Where Temple's bound loses for ¹A₁′, ³E₁′ and ¹E₁′ in H₆⁴⁺ (centred pentagon, R = 3 bohr)

Two electrons move in the continuum around fixed nuclei: H(2), H(3), H(4), H(5) and H(6) go round a regular pentagon, at a distance R from H(1) at its centre, where R = 3. In atomic units Ĥ = h₁ + h₂ + 1/r₁₂, with h = −∇²/2 − 1/r_H(1) − 1/r_H(2) − 1/r_H(3) − 1/r_H(4) − 1/r_H(5) − 1/r_H(6). Energies omit the nuclear repulsion, 5·1/3 + 5·1/3.527 + 5·1/5.706 ≈ 3.961. The point group is D5h, with H(1) at (0, 0, 0) and H(2) at (3.00, 0, 0) and the others placed by symmetry. In each of the sectors ¹A₁′ (totally symmetric), ³E₁′ (transforming like x) and ¹E₁′, the levels are E₀ ≤ E₁ ≤ …, with each multiplet counted once. How is a trial function's residual spread over kinetic energy, and what does weighting it gain?

Bounds are rounded outwards (lower ones and ρ down, upper ones up), and gaps and percentages come from the printed numbers. Gaps, w and w·m are rounded up, and shares of ‖r‖² down.

Certified lower bounds on the levels of h include −2.1876 (1a₁′), −1.8301 (1e₁′), −1.6710 (2a₁′) and −1.6209 (1e₂′). Their sums bound the levels of Ĥ, as the repulsion is positive. Bazley's projection, 1/r₁₂ ≥ (Q r₁₂ Q)⁻¹ with Q spanned by the pairs of 32 orbitals, restores part of it:

sector | some low configurations without repulsion | Bazley's E₀ ≥ | Bazley's E₁ ≥
¹A₁′ | (1a₁′)² −4.3752, 1a₁′ 2a₁′ −3.8586, (1e₁′)² −3.6602 | −3.9049 | −3.4397
³E₁′ | 1a₁′ 1e₁′ −4.0177, 1e₁′ 2a₁′ −3.5011, 1e₁′ 1e₂′ −3.4510 | −3.7163 | −3.2455
¹E₁′ | 1a₁′ 1e₁′ −4.0177, 1e₁′ 2a₁′ −3.5011, 1e₁′ 1e₂′ −3.4510 | −3.6329 | −3.2343

For a normalized ψ of K symmetrized correlated Gaussians, λ = ⟨Ĥ⟩ is an upper bound and r = (Ĥ − λ)ψ is the residual. If λ < ρ ≤ E₁, then (Ĥ − E₀)(Ĥ − ρ) ≥ 0, which gives Temple's E₀ ≥ λ − ‖r‖²/(ρ − λ). Even with half its kinetic energy, h is certified to stay above −3.1. So with T the electrons' kinetic energy and any s > 0, Ĥ + c ≥ (T + s)/2 for c = 6.2 + s/2. Dividing the product by Ĥ + c discounts the residual's short wavelengths, and gives the weighted bound E₀ ≥ λ − μ(ρ + c)/(ρ − λ) for a certified μ ≥ 2⟨r|(T + s)⁻¹|r⟩. Both norms are rounded up far enough to cover the rounding of λ.

Both norms come from m(t) = ⟨r|exp(−tT)|r⟩, in which kinetic energies above about 1/t are damped: ‖r‖² = m(0), and μ must be at least 2∫exp(−st)m(t)dt over t > 0. That integrand is convex, so trapezoids overestimate it, and any μ ≥ Σ w·m will do. The weight w is exp(−st) times the lengths of the intervals beside t, with 2/s for the unbounded one. Each sector's first table has m for several bases, and that sum for the largest, all rounded up. Its second compares some smaller bases' gaps with their error, estimated by the height δ of their λ above the best one.

¹A₁′ has ρ = −3.44, s = 1 and c = 6.7:

t | m, K = 8 | m, K = 32 | m, K = 128 | w | w·m
0 | 0.295 | 0.0889 | 0.0120 | 2.00×10⁻⁵ | 2.40×10⁻⁷
2×10⁻⁵ | not computed | not computed | 0.00182 | 0.000100 | 1.82×10⁻⁷
0.0001 | not computed | not computed | 0.000737 | 0.000480 | 3.54×10⁻⁷
0.0005 | not computed | 0.0201 | 0.000215 | 0.00190 | 4.09×10⁻⁷
0.002 | 0.143 | 0.00667 | 7.71×10⁻⁵ | 0.00949 | 7.32×10⁻⁷
0.01 | 0.0595 | 0.00205 | 2.59×10⁻⁵ | 0.0476 | 1.24×10⁻⁶
0.05 | 0.0178 | 0.000560 | 7.16×10⁻⁶ | 0.181 | 1.30×10⁻⁶
0.2 | 0.00570 | 0.000146 | 1.45×10⁻⁶ | 0.778 | 1.13×10⁻⁶
1 | 0.000792 | 1.37×10⁻⁵ | 9.82×10⁻⁸ | 1.04 | 1.03×10⁻⁷

The sum is at most 5.69×10⁻⁶. With μ = 5.69×10⁻⁶ and λ = −3.8926109 the gap is 5.69×10⁻⁶·3.26/0.4526109 ≤ 0.0000410, against Temple's 0.0120/0.4526109 ≤ 0.0266. So E₀ ∈ [−3.8926519, −3.8926109].

K | λ | δ | ‖r‖² | μ | Temple gap/δ | weighted gap/δ
2 | −3.836 | 0.0566 | 0.573 | 0.105 | 26 | 15
4 | −3.873 | 0.0196 | 0.444 | 0.0393 | 52 | 15
8 | −3.8859 | 0.00671 | 0.295 | 0.0133 | 99 | 14
16 | −3.8912 | 0.00141 | 0.175 | 0.00311 | 275 | 16
32 | −3.89242 | 0.000191 | 0.0889 | 0.000474 | 1029 | 18

³E₁′ has ρ = −3.246, s = 1 and c = 6.7:

t | m, K = 8 | m, K = 32 | m, K = 128 | w | w·m
0 | 0.309 | 0.0954 | 0.0178 | 0.000100 | 1.78×10⁻⁶
0.0001 | not computed | not computed | 0.00134 | 0.000500 | 6.70×10⁻⁷
0.0005 | not computed | 0.0228 | 0.000449 | 0.00190 | 8.54×10⁻⁷
0.002 | 0.152 | 0.00862 | 0.000170 | 0.00949 | 1.62×10⁻⁶
0.01 | 0.0678 | 0.00290 | 5.58×10⁻⁵ | 0.0476 | 2.66×10⁻⁶
0.05 | 0.0219 | 0.000956 | 1.66×10⁻⁵ | 0.181 | 3.01×10⁻⁶
0.2 | 0.00667 | 0.000270 | 3.93×10⁻⁶ | 0.778 | 3.06×10⁻⁶
1 | 0.000751 | 2.08×10⁻⁵ | 2.57×10⁻⁷ | 1.04 | 2.68×10⁻⁷

The sum is at most 1.40×10⁻⁵. With μ = 1.40×10⁻⁵ and λ = −3.712434 the gap is 1.40×10⁻⁵·3.454/0.466434 ≤ 0.000104, against Temple's 0.0178/0.466434 ≤ 0.0382. So E₀ ∈ [−3.712538, −3.712434].

K | λ | δ | ‖r‖² | μ | Temple gap/δ | weighted gap/δ
1 | −3.588 | 0.124 | 0.536 | 0.166 | 13 | 14
2 | −3.643 | 0.0694 | 0.527 | 0.102 | 19 | 13
4 | −3.691 | 0.0214 | 0.461 | 0.0380 | 48 | 14
16 | −3.7103 | 0.00213 | 0.194 | 0.00453 | 196 | 16
32 | −3.71213 | 0.000304 | 0.0954 | 0.000717 | 673 | 17

¹E₁′ has ρ = −3.235, s = 1 and c = 6.7:

t | m, K = 8 | m, K = 32 | m, K = 128 | w | w·m
0 | 0.400 | 0.120 | 0.0252 | 0.000100 | 2.52×10⁻⁶
0.0001 | not computed | not computed | 0.00241 | 0.000500 | 1.21×10⁻⁶
0.0005 | not computed | 0.0341 | 0.000811 | 0.00190 | 1.55×10⁻⁶
0.002 | 0.217 | 0.0139 | 0.000300 | 0.00949 | 2.85×10⁻⁶
0.01 | 0.0959 | 0.00527 | 9.57×10⁻⁵ | 0.0476 | 4.56×10⁻⁶
0.05 | 0.0262 | 0.00148 | 2.73×10⁻⁵ | 0.181 | 4.95×10⁻⁶
0.2 | 0.00803 | 0.000377 | 6.43×10⁻⁶ | 0.778 | 5.01×10⁻⁶
1 | 0.000972 | 2.92×10⁻⁵ | 4.32×10⁻⁷ | 1.04 | 4.50×10⁻⁷

The sum is at most 2.31×10⁻⁵. With μ = 2.32×10⁻⁵ and λ = −3.623417 the gap is 2.32×10⁻⁵·3.465/0.388417 ≤ 0.000207, against Temple's 0.0252/0.388417 ≤ 0.0649. So E₀ ∈ [−3.623624, −3.623417].

K | λ | δ | ‖r‖² | μ | Temple gap/δ | weighted gap/δ
2 | −3.539 | 0.0844 | 0.667 | 0.138 | 26 | 19
4 | −3.594 | 0.0294 | 0.531 | 0.0520 | 50 | 17
8 | −3.613 | 0.0104 | 0.400 | 0.0195 | 102 | 17
16 | −3.6209 | 0.00252 | 0.223 | 0.00541 | 229 | 19
32 | −3.62296 | 0.000457 | 0.120 | 0.00110 | 677 | 21

At most 2.72 m(t) of ‖r‖² can lie at kinetic energies T < 1/t, so the rest lies higher. That share is shown for the largest basis, using a lower bound on its ‖r‖². The table also gives the factors by which the error and the two norms fall as K grows, and the enclosure's width relative to the ionization energy (the ion's ground energy, from a separate trial function, less this level's upper bound: −2.187 + 3.892 = 1.705 for ¹A₁′, −2.187 + 3.712 = 1.525 for ³E₁′, −2.187 + 3.623 = 1.436 for ¹E₁′).

sector | share of ‖r‖² | K | δ falls by | μ by | ‖r‖² by | width | seconds for the largest basis
¹A₁′ | 1 − 2.72·0.000737/0.0119 ≥ 83% at T > 10000 | 8 → 32 | 35 | 28 | 3.3 | 0.0024% | 65
³E₁′ | 1 − 2.72·0.00134/0.0177 ≥ 79% at T > 10000 | 4 → 32 | 70 | 53 | 4.8 | 0.0068% | 60
¹E₁′ | 1 − 2.72·0.00241/0.0251 ≥ 73% at T > 10000 | 8 → 32 | 23 | 18 | 3.3 | 0.014% | 61